One electron in BHe₂⁸⁺, with neighbouring nuclei 0.5 bohr apart

Nuclei of charges 2, 5 and 2 are fixed in that order on a line, 0.5 bohr apart. In atomic units and in the continuum, an electron has h = −∇²/2 − Σ Zₖ/rₖ. Bound its lowest level E.

Final and intermediate bounds are rounded outwards (lower ones down, upper ones up), with their coefficients and those of P rounded in the safe direction. Gaps come from the printed bounds.

1. The united atom. With kinetic shares 2/9, 5/9, 2/9, h is an average of atoms of charge 9, so E ≥ −9²/2 = −40.5.

2. One function on each nucleus. With K = (κ² − ∇²)/2, each 1/rₖ is K/κ on e^(−κrₖ) and at most K/(2κ) on its K-orthogonal complement (Coulomb Sturmians). In K's inner product their normalized overlap is S = (1 + κd)e^(−κd) at distance d. So h's nth level is at least −κ²/2 if Σ Zₖ + λₙ ≤ 2κ, where λₙ is the nth largest eigenvalue of SₖₗZₗ.
At κ = 7.08, S is at most 0.1318 (d = 0.5) and 0.0069 (d = 1), and λ₁ is at most the largest row sum with the weights 0.21, 1, 0.21:
nuclei 1 and 3: 2 + (5·0.1318 + 0.42·0.0069)/0.21 ≤ 5.152
nucleus 2: 5 + 0.84·0.1318 ≤ 5.111
As 9 + 5.152 ≤ 2·7.08, E ≥ −7.08²/2 ≥ −25.07.

3. Sharing between pairs of nuclei. Take a charge 2 from each end of 1–2, 2–3, and share the kinetic energy in proportion to charge. That makes h an average of diatomics h′ with charges 9/2 and 9/2, and of atoms of charge 9 with weight 1/9. Let R be a diatomic's length, and r₁ and r₂ the distances to its ends. Put ξ = (r₁ + r₂)/R, η = (r₂ − r₁)/R, x = η² and ψ = (ξ + c)^σ·e^(−pξ)P(x), with σ = 9R/(2p) − 1. Then h′ψ/ψ + 2p²/R² = (GP/P − f)/(2r₁r₂), where y = 1/(ξ + c),
f = σ[2pc + σ + 1 − 2(p(c² − 1) + cσ)y + (σ − 1)(c² − 1)y²] and GP = (1 − x)(p²P − 2P′ − 4xP″) + 4xP′.
By Barta's inequality, P > 0 and GP ≥ P·max f prove that h′ is at least −2p²/R². P comes from the power series, and a polynomial is nonnegative on [0, 1] if its coefficients' running sums are.
R = 0.5, p = 1.63: σ = 4.5/3.26 − 1 ≈ 0.38037, and c = 0.9 gives f ≤ 1.642 − 0.024y + 0.045y² ≤ 1.642 for 0 < y ≤ 1/1.9. P = 1 + 0.507x + 0.075x² has GP − 1.642P = 0.0009 − 0.0003457x + 0.2290692x² − 0.1992675x³, with running sums 0.0009, 0.0005543, 0.2296235, 0.030356. So h′ ≥ −2·1.63²/0.5² ≥ −21.26.
Hence E ≥ −(1/9)(81/2) − (8/9)·21.26 = −10529/450 ≥ −23.40.

4. A ball around each nucleus. For any vector field F, −∇² ≥ div F − F². Take F outward, of size Z(1 − x²) with x = r/a, in disjoint balls of radius a, and zero outside. In a ball that leaves the potential −W, with W ≤ Z²(1 − x²)²/2 + 2Zx/a + Σ Zₖ/(dₖ − ax), summed over the other nuclei at distances dₖ. That sum is convex, so it lies below its chord. The resulting quartic is convex for x ≥ 0.6, and below that x² − x⁴/2 ≥ 0.82x². Outside the balls the attraction is harmonic, so it peaks on a surface, where it's below W. Hence E ≥ −max W.
Nuclei 1 and 3, a = 0.2: the chord runs from 5/0.5 + 2 = 12 to 5/0.3 + 2/0.8 ≤ 19.17, so
W ≤ 14 + 27.17x − 4x² + 2x⁴ ≤ max(14 + 0.6·27.17 − 0.36·3.28, 39.17) = 39.17.
Nucleus 2, a = 0.3: the chord runs from 4/0.5 = 8 to 4/0.2 = 20, so
W ≤ 20.5 + 45.34x − 25x² + 25x⁴/2 ≤ max(20.5 + 0.6·45.34 − 0.36·20.5, 53.34) = 53.34.
So E ≥ −53.34.

5. A trial state. Put e^(−s) at nucleus 2, with s = 5.1r. Its kinetic energy is (1/2)·5.1², and its potential is 5.1·v(s), with v = 1/s − (1/s + 1)e^(−2s).
Charge 5 at the centre: v = 1.
Charge 4 at distance 0.5: s = 2.55 and v ≥ 0.38366.
So E ≤ (1/2)·5.1² − 5.1·(5 + 4·0.38366) ≤ −20.32.

Result: −23.40 ≤ E ≤ −20.32. Relative to the trial state's total binding, 20.32, the gaps are 99.3% (united atom), 23.4% (Sturmians), 15.2% (pairs of nuclei) and 162.5% (balls). A Gaussian basis gives −20.46 (uncertified), 2.94 above the lower bound and 0.14 below the upper. The nuclei repel by 20/0.5 + 4 = 44, so the total is at least 20.6, above the −25/2 of separated nuclei.

Second case. Nuclei of charges 2, 5 and 2 are fixed in that order on a line, 1.65 bohr apart.

1. The united atom. As in the last case.

2. A ball around each nucleus.
Nuclei 1 and 3, a = 0.66: the chord runs from 5/1.65 + 2/3.3 ≤ 3.637 to 5/0.99 + 2/2.64 ≤ 5.809, so
W ≤ 5.637 + 8.233x − 4x² + 2x⁴ ≤ max(5.637 + 0.6·8.233 − 0.36·3.28, 11.87) = 11.87.
Nucleus 2, a = 0.99: the chord runs from 4/1.65 ≤ 2.425 to 4/0.66 ≤ 6.061, so
W ≤ 14.925 + 13.74x − 25x² + 25x⁴/2 ≤ max(14.925 + 13.74²/(4·20.5), 16.165) ≤ 17.23.
So E ≥ −17.23.

3. A trial state. Put e^(−s) at nucleus 2, with s = 5r. Its kinetic energy is (1/2)·5², and its potential is 5·v(s), with v = 1/s − (1/s + 1)e^(−2s).
Charge 5 at the centre: v = 1.
Charge 4 at distance 1.65: s = 8.25 and v ≥ 0.12121.
So E ≤ (1/2)·5² − 5·(5 + 4·0.12121) ≤ −14.92.

Result: −17.23 ≤ E ≤ −14.92. Relative to the trial state's total binding, 14.92, the gaps are 171% (united atom) and 15.5% (balls). The nuclei repel by 20/1.65 + 4/3.3 ≥ 13.33, so the total is at least −3.9, above the −25/2 of separated nuclei.

Third case. Nuclei of charges 2, 5 and 2 are fixed in that order on a line, 2 bohr apart.

1. The united atom. As in the last case.

2. A ball around each nucleus.
Nuclei 1 and 3, a = 0.8: the chord runs from 5/2 + 2/4 = 3 to 5/1.2 + 2/3.2 ≤ 4.792, so
W ≤ 5 + 6.792x − 4x² + 2x⁴ ≤ max(5 + 0.6·6.792 − 0.36·3.28, 9.792) ≤ 9.80.
Nucleus 2, a = 1.2: the chord runs from 4/2 = 2 to 4/0.8 = 5, so
W ≤ 14.5 + 11.34x − 25x² + 25x⁴/2 ≤ max(14.5 + 11.34²/(4·20.5), 13.34) ≤ 16.07.
So E ≥ −16.07.

3. A trial state. Put e^(−s) at nucleus 2, with s = 5r. Its kinetic energy is (1/2)·5², and its potential is 5·v(s), with v = 1/s − (1/s + 1)e^(−2s).
Charge 5 at the centre: v = 1.
Charge 4 at distance 2: s = 10 and v ≥ 0.099999.
So E ≤ (1/2)·5² − 5·(5 + 4·0.099999) ≤ −14.49.

Result: −16.07 ≤ E ≤ −14.49. Relative to the trial state's total binding, 14.49, the gaps are 180% (united atom) and 10.9% (balls). The nuclei repel by 20/2 + 4/4 = 11, so the total is at least −5.07, above the −25/2 of separated nuclei.